Bounds at every coupling for a Coulomb-plus-quadratic potential in four dimensions

A particle in four dimensions has H = −∇² + V with V = −2/r + gr² (ħ²/2m = 1). E₀ is its lowest energy with angular momentum ℓ = 3. Enclose E₀ for every g > 0 between two values of a single function.

Bounds are rounded outwards (lower ones down, upper ones up). Percentage gaps come from the rounded numbers as printed.

Writing ψ = r³Yf(r), with Y a spherical harmonic, makes f a radial function in 10 dimensions, with ∇²f = f″ + 9f′/r and weight r⁹.

With s = 1/⟨1/r⟩, the square ‖f′ + af‖² ≥ 0 at the best a puts the kinetic energy at or above 81/(4s²), and ⟨r²⟩ ≥ s². So E₀ ≥ ε(g), the minimum of Φ(s) = gs² − 2/s + 81/(4s²). Setting Φ′ = 0 gives
  g = 81/(4s⁴) − 1/s³ and ε = 81/(2s²) − 3/s
which is the global minimum, as Φ(t) − ε = (t − s)²[81/(4s²) + g(t² + 2st)]/t².

The state f = e^(−ar) with a = 9/(2s) saturates the first inequality, but has ⟨r²⟩ = 55/(2a²) = 110s²/81. So ε(g) ≤ E₀ ≤ ε(110g/81), and as g → ∞ the ratio of the bounds tends to (110/81)^(1/2) ≈ 1.17. At g = 1/10, 1 and 10, Φ is least near s = 3.593, 2.065 and 1.175, and at 110/81 times those couplings near 3.340, 1.917 and 1.090.

At three couplings, the last bounds on E₀ and their gap as a share of the kinetic energy are
g | lower | upper | numerical (uncertified) | kinetic energy (uncertified) | gap
1/10 | 2.30 | 2.74 | 2.60 | 1.73 | 25%
1 | 8.04 | 9.46 | 9.02 | 5.26 | 27%
10 | 26.7 | 31.4 | 29.9 | 16.3 | 29%